The scattering parameter of the potential r²e^(−r) in two dimensions, |m| = 1, bounded by its Born series

In the continuum in two dimensions, H = −∇² + g v(r) (ħ = 1, mass ½), with v(r) = r²e^(−r). At zero energy and |m| = 1 the radial function R approaches r − a/r. How tightly do N Born terms confine a at g = −0.32 and g = 6, and what changes with |m| = 2?

Bounds are rounded outwards (lower ones down, upper ones up), as is the limit on the eigenvalues x, but coefficients in formulas go to the nearest. Percentages, except shares of μ, come from the printed numbers.

In the Born series a = m₀g − m₁g² + m₂g³ − …, each order inserts v and the zero-energy Green function min(r, s)/(2 max(r, s)) once more. Piecewise Taylor polynomials enclose these nested integrals in 0.3 s:

m₀ = ∫ r³ v dr/2 = 60
m₁ ≈ 91.40625, m₂ ≈ 164.4422, m₃ ≈ 304.3894, m₄ ≈ 566.8937, m₅ ≈ 1057.277, m₆ ≈ 1972.525

These are moments of a positive measure μ on the eigenvalues x of the Birman–Schwinger kernel K = √v (−∇²)⁻¹ √v, and a = ∫ g dμ/(1 + gx). Here Tr K = 3 and Tr K² ≈ 3.7500, which exceeds each x², so 0 < x < 1/0.51. For g > −0.51, Jensen's inequality for dμ shows that 60.0000g/(1 + 1.52344g) is below a for repulsion and above it for attraction. For x dμ it gives a ≤ 60.0000g − 91.4063g²/(1 + 1.79903g). For (1 − 0.51x)dμ, whose mean is (m₁ − 0.51m₂)/(m₀ − 0.51m₁) ≈ 0.563465, it gives a ≥ 18.7794g/(1 + 0.563465g) + 41.2206g/(1 + 100g/51). With m₀m₂ − m₁² ≈ 1511.4, m₀m₃ − m₁m₂ ≈ 3232.3 and m₁m₃ − m₂² ≈ 781.87, the two-point Gauss rule sharpens the first formula to (60.0000g + 36.9093g²)/(1 + 2.13859g + 0.517309g²). Decimals are shown rounded, while these formulas, the Born sums and the bounds use unrounded ones. The tables use such rules for N moments, fixing nodes at the ends of the range as needed (Radau, Lobatto), and gaps are relative to a as found by direct integration.

At g = −0.32 the sector has no bound state, since 0.32 < 0.51:
N | Born sum | lower | upper | gap
1 | −19.20 | −51.6 | −19.2 | 77%
2 | −28.56 | −44.4 | −37.4 | 17%
3 | −33.95 | −42.74 | −41.25 | 3.6%
4 | −37.14 | −42.20 | −41.832 | 0.88%
5 | −39.04 | −41.895 | −41.8583 | 0.088%
6 | −40.18 | −41.8616 | −41.859654 | 0.0046%
Direct integration (uncertified) gives −41.859683, so the four-term sum misses by 11% and the Gauss rule by 0.066%.

At g = 6 the series diverges, its radius being below m₀/m₁ ≈ 0.6564:
N | Born sum | lower | upper | gap
1 | 360.0 | 28.2 | 360 | 594%
2 | −2931 | 35.5 | 102.3 | 120%
3 | 32590 | 45.0 | 81.0 | 64%
4 | −361900 | 52.0 | 72.2 | 36%
5 | 4046000 | 52.6 | 57.9 | 9.5%
6 | −4.528×10⁷ | 55.54 | 57.6 | 3.7%
7 | 5.069×10⁸ | 55.59 | 55.99 | 0.72%
Direct integration (uncertified) gives 55.89, so the upper bound has 81% of the slack at N = 4.

With |m| = 2, R approaches r² − a/r²:
m₀ = ∫ r⁵ v dr/4 = 1260
m₁ ≈ 428.2031, m₂ ≈ 239.9122, m₃ ≈ 151.7939
Now Tr K = 3/2 = 1.5 and Tr K² ≈ 0.55772, so 0 < x < 1/1.33. For g > −1.33, 874.241g/(1 + 0.158033g) + 385.759g/(1 + 100g/133) ≤ a ≤ 1260.00g − 428.203g²/(1 + 0.560277g). At g = −0.32 that is −457.22 ≤ a ≤ −456.62, around the integrated −456.927, a gap of 0.13% instead of 3.6%. The Gauss rule (1260.00g + 509.705g²)/(1 + 0.744371g + 0.0625635g²) gives a ≤ −456.915. Numerically, the largest x is 1/1.487 instead of 1/0.5359, and its share of μ 38% instead of 78%.